Rydberg blockade on a 13-site patch of the kagome lattice, at detuning Δ = −1

13 atoms sit on a triangular grid of spacing 1 (dots are empty):
   1   .   .
 2   3   4   .
   .   5   .
 6   7   8   9
  10   .  11
 .   .  12  13
A radius of 2.3 blockades 45 pairs. No such pair may be doubly excited. In units of half the Rabi frequency, H = −Σ σˣᵢ − Δk on the allowed configurations, where k counts excited atoms and Δ = −1. Bound the lowest energy E₀.

Bounds, including those on Hψ/ψ, ⟨k⟩ and the cliques' levels, are rounded outwards (lower ones down, upper ones up). Widths come from the printed bounds.

Keeping the blockade only inside the cliques {1…5}, {6,7,10}, {8,9,11,12,13} enlarges the space, which can only lower the energy. Each clique is then a superatom whose drive grows as √size, with lowest level −(−1 + √(1 + 4×5))/2 > −1.792 and −(−1 + √(1 + 4×3))/2 > −1.303, so E₀ ≥ −2×1.792 − 1.303 = −4.887.

Off-diagonal elements are ≤ 0, so E₀ ≥ min Hψ/ψ for any ψ > 0 (Barta). The N(k) configurations with k excitations leave at most F(k) atoms free to be excited. Take ψ = 0.38ᵏ. Then Hψ/ψ (last column) is lowest for an excited set that leaves the most free:
k | N | such a set | its free atoms | F | −k/0.38 + k − 0.38F ≥
0 | 1 | {} | {1…13} | 13 | −4.94
1 | 13 | {1} | {6…13} | 8 | −4.68
2 | 33 | {1,6} | {9,11,12,13} | 4 | −4.79
3 | 15 | {1,6,9} | {} | 0 | −4.9
So this ψ gives E₀ ≥ −4.94. From above, ψ = 0.35ᵏ weights the rows by N×0.1225ᵏ ≈ 1, 1.59, 0.495, 0.0276. The unrounded weights give ⟨k⟩ ≥ 0.855, so E₀ ≤ −(−1 + 2/0.35)⟨k⟩ ≤ −4.03.

Now let ψ be any function of k. Barta gives E₀ ≥ −4.78 if every ratio r(k) = ψ(k+1)/ψ(k) has F(k)r(k) ≤ 4.78 + k − k/r(k−1). Rounding each down:
  r(0) = 4.78/13 → 0.3676
  r(1) = (4.78 + 1 − 1/0.3676)/8 → 0.3824
  r(2) = (4.78 + 2 − 2/0.3824)/4 → 0.3874
and finally 4.78 + 3 − 3/0.3874 ≈ 0.036 ≥ 0. This is a tridiagonal eigenproblem with squared off-diagonals (k+1)F(k) = 13, 16, 12. Rayleigh's upper bound replaces F(k) by its mean (k+1)N(k+1)/N(k), giving 13, 2²×33/13 ≈ 10.2, 3²×15/33 ≈ 4.09.

Or each excited atom brings its own factor:
atoms | neighbours | factor | true occupation ≈
1, 13 | 1: {2,3,4,5} | 0.4 | 0.12
2, 12 | 2: {1,3…7} | 0.35 | 0.07
6, 10 | 6: {2,3,5,7,8,10} | 0.42 | 0.09
3, 11 | 3: {1,2,4…8} | 0.35 | 0.06
4, 9 | 4: {1,2,3,5,7,8,9} | 0.4 | 0.06
5, 8 | 5: {1,2,3,4,6…11} | 0.26 | 0.03
7 | 7: {2…6,8…12} | 0.37 | 0.03
Of the 62 configurations, none is worse than the first of these three:
  {3,9,10} excited, none free: 3 − 1/0.35 − 1/0.4 − 1/0.42 ≥ −4.739
  {2,9,10} excited, none free: 3 − 1/0.35 − 1/0.4 − 1/0.42 ≥ −4.739
  {1,6,11} excited, none free: 3 − 1/0.4 − 1/0.42 − 1/0.35 ≥ −4.739
So E₀ ≥ −4.739, against −4.94 with one factor.

Barta's and Rayleigh's bounds, each optimized separately, with parameters counted after symmetry and widths relative to the 4.1244 that driving provably gains:
  ψ(k), from the two tridiagonal eigenvalues (3 parameters): [−4.7776, −4.0575], 17%
  a factor per excited atom (7 parameters): [−4.7273, −4.1144], 15%
  × a function of k (9 parameters): [−4.2846, −4.1199], 4.0%
  × a factor per free atom (15 parameters): [−4.1397, −4.1244], 0.37%
  × pair factors at distance 2 in the blockade graph (27 parameters): [−4.1269, −4.1244], 0.061%
  eigenvector (all 62 configurations): [−4.1245, −4.1244]

Elsewhere ψ(k) gives [−2.62, −2.40] at Δ = −4, [−6.07, −5.01] at Δ = 0, [−9.73, −8.14] at Δ = 2 and [−60.60, −60.20] at Δ = 20. For large Δ the ends approach −3Δ − 12/Δ and −3Δ − 4.09/Δ.